Anisotropic Rabi model: seventh level of a sector

A doublet (σz = ±1, σ₊ = σ₋† = |↑⟩⟨↓|) couples to an untruncated oscillator a. In units of a's quantum,
H = a†a + 0.25σz + 0.4(aσ₊ + a†σ₋) + 0.6(a†σ₊ + aσ₋).
Enclose the seventh-lowest eigenvalue E among the states that H connects to |0,↓⟩ (no quanta).

Bounds are rounded outwards (lower ones down, upper ones up). Gaps come from the printed numbers.

aσ₊ annihilates |0,↓⟩, and a†σ₊ and a†σ₋ alternately generate |0,↓⟩, |1,↑⟩, |2,↓⟩, |3,↑⟩, |4,↓⟩, …. In this chain d(n) = ⟨n|H|n⟩ and β(n) = ⟨n−1|H|n⟩², counting sites from 0.
|2j,↓⟩: d(2j) = 2j − 0.25, β(2j) = 0.16(2j).
|2j+1,↑⟩: d(2j+1) = (2j+1) + 0.25 = 2j + 1.25, β(2j+1) = 0.36(2j+1).
Thus d = −0.25, 1.25, 1.75, 3.25, 3.75, 5.25, 5.75, 7.25, … and β = 0, 0.36, 0.32, 1.08, 0.64, 1.8, 0.96, 2.52, ….

For any weight q > 0, a link can lower the energy by at most qψ(n)² + (β/q)ψ(n−1)², by a completed square. So H ≥ diag R, with R(n) = d(n) − q(n) − β(n+1)/q(n+1) and q(0) = 0. For the tail, q(2j) = 0.2(2j) and q(2j+1) = 0.2(2j+1) give
R(2j) = 2j − 0.25 − 0.2(2j) − 1.8 = 1.6j − 2.05,
R(2j+1) = 2j + 1.25 − 0.2(2j+1) − 0.8 = 1.6j + 0.25.
Beyond site 13, R(n) ≥ R(14) = 9.15 ≥ x = 5.932, so there the pivots of H − x, eliminated inwards by p(n) = d(n) − x − β(n+1)/p(n+1), are at least q(n). From q(14) = 2.8, rounding down:
p(13): 7.318 − 2.24/2.8 → 6.518
p(12): 5.818 − 4.68/6.518 → 5.099
p(11): 5.318 − 1.92/5.099 → 4.941
p(10): 3.818 − 3.96/4.941 → 3.016
p(9): 3.318 − 1.6/3.016 → 2.787
p(8): 1.818 − 3.24/2.787 → 0.655
p(7): 1.318 − 1.28/0.655 → −0.637
p(6): −0.182 + 2.52/0.637 → 3.774
p(5): −0.682 − 0.96/3.774 → −0.937
p(4): −2.182 + 1.8/0.937 → −0.261
p(3): −2.682 + 0.64/0.261 → −0.23
p(2): −4.182 + 1.08/0.23 → 0.513
p(1): −4.682 − 0.32/0.513 → −5.306
p(0): −6.182 + 0.36/5.306 → −6.115
With six negative pivots, Sylvester's law of inertia allows at most six levels below x, so E ≥ 5.932.

Cutting the chain after site 13 can only raise each level (Ritz). At x = 5.934, rounding up:
p(13): 7.316 → 7.316
p(12): 5.816 − 4.68/7.316 → 5.177
p(11): 5.316 − 1.92/5.177 → 4.946
p(10): 3.816 − 3.96/4.946 → 3.016
p(9): 3.316 − 1.6/3.016 → 2.786
p(8): 1.816 − 3.24/2.786 → 0.654
p(7): 1.316 − 1.28/0.654 → −0.641
p(6): −0.184 + 2.52/0.641 → 3.748
p(5): −0.684 − 0.96/3.748 → −0.94
p(4): −2.184 + 1.8/0.94 → −0.269
p(3): −2.684 + 0.64/0.269 → −0.304
p(2): −4.184 + 1.08/0.304 → −0.631
p(1): −4.684 + 0.32/0.631 → −4.176
p(0): −6.184 + 0.36/4.176 → −6.097
Seven are negative, so E < 5.934.

Likewise, with more digits and enough sites to converge, for levels 1 to 8:
level | uncoupled | lower | upper
1 | −0.25 | −0.4802 | −0.4801
2 | 1.25 | 0.8279 | 0.8280
3 | 1.75 | 1.7461 | 1.7462
4 | 3.25 | 2.6530 | 2.6531
5 | 3.75 | 3.9078 | 3.9079
6 | 5.25 | 4.5490 | 4.5491
7 | 5.75 | 5.9329 | 5.9330
8 | 7.25 | 6.5651 | 6.5652
Levels 7 and 8 stay at least 0.632 apart.

Levels 6 to 8 have the mean spacing D ≈ 1.01. Each row is a separate certificate, whose pivots keep more digits than the worked ones.
last site kept | lower (pivots) | upper (chain cut there) | gap/D | time
6 | 4.35 (tail) | 6.80 | 2.4 | 3 ms
7 | 4.35 (tail) | 6.32 | 2.0 | 3 ms
9 | 5.89 | 6.00 | 0.11 | 3 ms
11 | 5.9311 | 5.9343 | 0.0032 | 5 ms
13 | 5.932918 | 5.932941 | 2.3e-5 | 4 ms
15 | 5.932932383 | 5.932932445 | 6.1e-8 | 3 ms
(tail): set by the least R further out.

The uncertified eigenvector's largest weights are 32% on |8,↓⟩, 26% on |5,↑⟩ and 13% on |9,↑⟩, with ⟨a†a⟩ ≈ 6.71 and ⟨σz⟩ ≈ 0.027.